Ground state of 8 particles with the Yukawa repulsion exp(−r)/r on a prolate spheroid

8 identical classical particles lie on the spheroid ρ² + (z/3)² = 1 (ρ is the distance from the z axis). Each of the 28 pairs adds v = exp(−r)/r, with r the straight-line distance. Enclose the lowest energy E₀ over all configurations.

Bounds, including the cost of any other n, are rounded outwards (lower ones down, upper ones up). Gaps come from the printed bounds.

The tangent in r² at r = 4.54 gives v ≥ 0.0088631 − 0.00031595r² (rounded outwards). All points lie in a ball of squared radius 9, so Σ_pairs r² ≤ 576, and E₀ ≥ 0.06. A regular 8-gon at ρ = 1 has the distances 0.765, 1.414, 1.848, 2. Unrounded, they give v = 0.608, 0.172, 0.0853, 0.0677, so E₀ ≤ 7.20.

The best of 600 numerical descents (point group D2h), with its particles grouped by place on the meridian, and with distances and energies from the unrounded positions:
particles | ρ | z | azimuths φ (°) | nearest r | Σv within
1 | 0 | 3 | – | 1.765 | 0
2 | 0.872 | 1.466 | 0 180 | 1.745 | 0.1000863
2 | 1 | 0 | 90 270 | 1.977 | 0.0676676
2 | 0.872 | −1.466 | 0 180 | 1.745 | 0.1000863
1 | 0 | −3 | – | 1.765 | 0
Pairs between rows add 0.1940239 (1 with 2), 0.0267713 (1 with 3), 0.0046431 (1 with 4), 0.0004131 (1 with 5), 0.2800233 (2 with 3), 0.0556948 (2 with 4), 0.0046431 (2 with 5), 0.2800233 (3 with 4), 0.0267713 (3 with 5), 0.1940239 (4 with 5). The total, verified and rounded up, gives E₀ ≤ 1.33488.

Let K(x, x′) = Σ_m K_m(s, s′) cos m(φ − φ′), s being the place on the meridian. If each K_m is a positive semidefinite form in a few functions of s, then Σ_ij K, with i = j included, is a sum of squares. Subtracting it and sharing the one-body terms among the pairs gives E₀ ≥ 28 min [v − 2K(x, x′) + W(x) + W(x′)] with W = −K(x, x)/7. With functions adapted to the trial configuration above, a semidefinite program picks K at sampled positions, and the minimum is then bounded rigorously on small cells that cover all positions. Its dual, the relaxed optimum, is a pair distribution that no configuration need have. The table gives its (uncertified) particle count and mean z in zones cut midway between the rows above. Gaps are relative to 8a|v′(a)| = 2.18, with a = 1.75 the median nearest distance.
functions for m = 0, 1, … | relaxed optimum | lower bound | gap | seconds
4 1 | 1.87 at 2.97, 1.56 at 1, 1.01 at 0.06, 1.67 at −0.97, 1.89 at −2.97 | 0.751 | 27% | 5.0
6 3 | 1.33 at 2.96, 2.48 at 0.99, 0.37 at −0.01, 2.49 at −0.99, 1.33 at −2.97 | 1.2436 | 4.2% | 5.7
8 5 3 | 1.04 at 2.99, 1.95 at 1.44, 2.02 at ≈0, 1.95 at −1.44, 1.04 at −2.99 | 1.33180 | 0.14% | 11
10 8 6 3 1 | 1 at 3, 2 at 1.46, 2 at ≈0, 2 at −1.46, 1 at −3 | 1.33417 | 0.033% | 8.8

Most of the best kernel's gap of 0.00071 is lost in passing from sampled positions to whole cells.

The number n of particles with |z| < 3 cos(7π/32) ≈ 2.319 is 6 in the trial and 6 in the best kernel's relaxed optimum. Once n is fixed, pairs with two, one or no particles there can have separate minima. For n = 6 a new kernel gives 15 × 0.04879296 + 12 × 0.04676231 + 1 × 0.04115985 ≥ 1.33420. One more kernel is made for n = 0 to 5 together and one for n = 7 to 8 together (26 s in all), and each n takes the best bound from any kernel, the earlier ones included:
n | E, at least
0 to 3 | 1.56980
4 | 1.47362
5 | 1.38735
6 | 1.33420
7 | 1.41090
8 | 1.50071
Every ground state thus has n = 6, and any other n costs at least 0.052 more. In all, 1.33420 ≤ E₀ ≤ 1.33488, a gap of 0.031% against the tangent's 58%.